Delsarte–Yudin bounds for 120 particles on the sphere S⁵ with the Gaussian core exp(−5r²)

N = 120 classical particles lie on the unit sphere in ℝ⁶, and r is the chord between two. The energy E sums exp(−5r²) over all 7140 pairs, and E₀ is its minimum.

Bounds are rounded outwards (lower ones down, upper ones up). Gaps come from the printed bounds, and shares of the gap are rounded so that they add up.

With t = x·y = 1 − r²/2, a pair has f(t) = exp(10t − 10). The zonal polynomials of S⁵ are P₁ = t, P₂ = (6t² − 1)/5, P₃ = (8t³ − 3t)/5, P₄ = (80t⁴ − 48t² + 3)/35, P₅ = (24t⁵ − 20t³ + 3t)/7, P₆ = (112t⁶ − 120t⁴ + 30t² − 1)/21, … By the addition theorem, each structure factor S_k = 1 + (1/60) Σ_pairs P_k(t) is a sum of squares. For h = Σ c_k P_k,
E = 7200 c₀ − 60 h(1) + Σ_pairs (f − h) + 60 Σ_(k≥1) c_k S_k,
so E₀ ≥ 7200 c₀ − 60 h(1) if h ≤ f and c₁, c₂, … ≥ 0.

Where should h touch f? The uniform moments are ⟨t^j⟩ = 0, 1/6, 0, 1/16, 0, 1/32, 0, 7/384, … If S₁ to S_m vanished, a particle's 119 partners would have Σ t^j = 120⟨t^j⟩ − 1 = −1, 19, −1, 13/2, −1, 11/4, −1, 19/16, … up to j = m. Rule m, the Gauss or Radau quadrature for these sums, puts w partners at each root t of a polynomial. As f's derivatives are nonnegative, its Hermite interpolant there is an h ≤ f. Each has c_k ≥ 0, and proves E₀ ≥ 60 Σ w f. The last column is the rule's own 1 + Σ w P_(m+1)(t), which no real configuration can make negative. All entries are calculated from the unrounded t and w.
m | polynomial | t (w) | f(t) | lower bound | S_(m+1)
1 | 119t + 1 | −0.008 (119) | 4.174×10⁻⁵ | 0.2 | −23
2 | (t + 1)(59t − 9) | −1 (16.62), 0.153 (102.38) | 2.061×10⁻⁹, 0.0002087 | 1.2 | −24
3 | 113t² + 5t − 18 | −0.422 (57.46), 0.378 (61.54) | 6.683×10⁻⁷, 0.001981 | 7.3 | −7.8
4 | (t + 1)(72t² − 13t − 9) | −1 (4.08), −0.275 (67.46), 0.455 (47.46) | 2.061×10⁻⁹, 2.913×10⁻⁶, 0.004304 | 12.26 | −7.7
5 | 248t³ + 40t² − 83t − 5 | −0.637 (23.2), −0.059 (63.07), 0.535 (32.74) | 7.773×10⁻⁸, 2.512×10⁻⁵, 0.009550 | 18.85 | −2.3
6 | (t + 1)(260t³ − 8t² − 78t + 1) | −1 (1.14), −0.539 (30.79), 0.013 (58.36), 0.557 (28.71) | 2.061×10⁻⁹, 2.071×10⁻⁷, 5.160×10⁻⁵, 0.01191 | 20.69 | −0.57
7 | 430t⁴ + 350t³ − 153t² − 105t + 3 | −0.898 (2.61), −0.504 (31.67), 0.028 (56.63), 0.560 (28.1) | 5.736×10⁻⁹, 2.941×10⁻⁷, 5.979×10⁻⁵, 0.01229 | 20.91 | 4.4
At m = 8, the rule has a root outside (−1, 1). Rule 7 has S₉ = 2.3, S₁₀ = −1.8, S₁₁ = 0.55, S₁₂ = 1.7, S₁₃ = 1.2.

For an explicit h of degree 5, round the nodes to −0.6, −0.6, −0.1, −0.1, 0.5, 0.5 (doubled where h is tangent). Calculated unrounded and shown to 6 decimals (or to one digit where that would give 0), f's divided differences are
order 0: 1×10⁻⁷, 1×10⁻⁷, 0.000017, 0.000017, 0.006738, 0.006738
order 1: 0.000001, 0.000033, 0.000167, 0.011202, 0.067379
order 2: 0.000064, 0.000268, 0.018392, 0.093629
order 3: 0.000407, 0.016476, 0.125395
order 4: 0.014608, 0.099017
order 5: 0.076735
h = 1×10⁻⁷ + 0.000001(t + 0.6) + 0.000064(t + 0.6)² + 0.000407(t + 0.6)²(t + 0.1) + 0.014608(t + 0.6)²(t + 0.1)² + 0.076735(t + 0.6)²(t + 0.1)²(t − 0.5)
= −0.000047 − 0.001446t − 0.007454t² + 0.013953t³ + 0.08367t⁴ + 0.076735t⁵
= 0.00394 + 0.018174 P₁ + 0.035623 P₂ + 0.048687 P₃ + 0.036606 P₄ + 0.022381 P₅.
Here f − h = (t + 0.6)²(t + 0.1)²(t − 0.5)² f⁽⁶⁾(ξ)/720 ≥ 0, h(1) = 0.165411 and E₀ ≥ 18.4.

Rule 7 violates S₁₀ ≥ 0. Linear programs go further, with h ≤ f proved in interval arithmetic.
degree | k > 7 held at S_k ≈ 0 | nearest shells t (w) with w ≥ 0.01, uncertified | lower bound | next S_k ≤ −0.002 (k ≤ 24) | seconds
10 | 10 | −0.443 (25.51), 0.035 (55.07), 0.561 (27.91) | 20.96 | S₁₁ = −1.2 | 0.06
11 | 10, 11 | −0.213 (16.65), 0.058 (47.73), 0.562 (27.58) | 21.032 | – | 0.05

The best of 1000 numerical descents has, numerically, 12 kinds of site, with t from −0.998 to 0.627. Its verified energy gives 21.032 ≤ E₀ ≤ 21.994. Relative to the upper bound, the gap is 99% at degree 1, 95% at 2, 67% at 3, 44% at 4, 14% at 5, 5.9% at 6, 4.9% at 7, 4.7% at 10 and 4.4% at 11.

Of the remaining gap of 0.962, Σ (f − h) supplies 51.8% (all shares are uncertified, and from unrounded values). Here the trial's pairs are assigned to the relaxed optimum's nearest shell in t:
r | partners, relaxed | partners, trial | share of gap
0.936 | 27.6 | 28.45 | 42.5%
1.372 | 47.7 | 54.4 | 7.2%
1.558 | 16.6 | 7.8 | 0.2%
1.768 | 25.8 | 27.4 | 1.7%
1.988 | 1.21 | 0.95 | 0.2%
The S_k supply 48.2%. Forbidding P_k at degree 11 adds the last column to the relative gap. A 0 means zero within the solvers' tolerance.
k | c_k | relaxed S_k | trial S_k | share of gap | loss
1 | 0.0257 | 0 | 0.00018 | under 0.1% | 96%
2 | 0.0554 | 0 | 0.0028 | 0.9% | 92%
3 | 0.0785 | 0 | 0.0028 | 1.4% | 84%
4 | 0.0790 | 0 | 0.0021 | 1.0% | 58%
5 | 0.0579 | 0 | 0.026 | 9.3% | 34%
6 | 0.0290 | 0 | 0.093 | 16.8% | 7.3%
7 | 0.00741 | 0 | 0.27 | 12.6% | 0.39%
8 | 0 | 4.9 | 4.6 | 0% | 0
9 | 0 | 0.74 | 0.13 | 0% | 0
10 | 0.00196 | 0 | 0.33 | 4.1% | 0.51%
11 | 0.00171 | 0 | 0.19 | 2.1% | 0.29%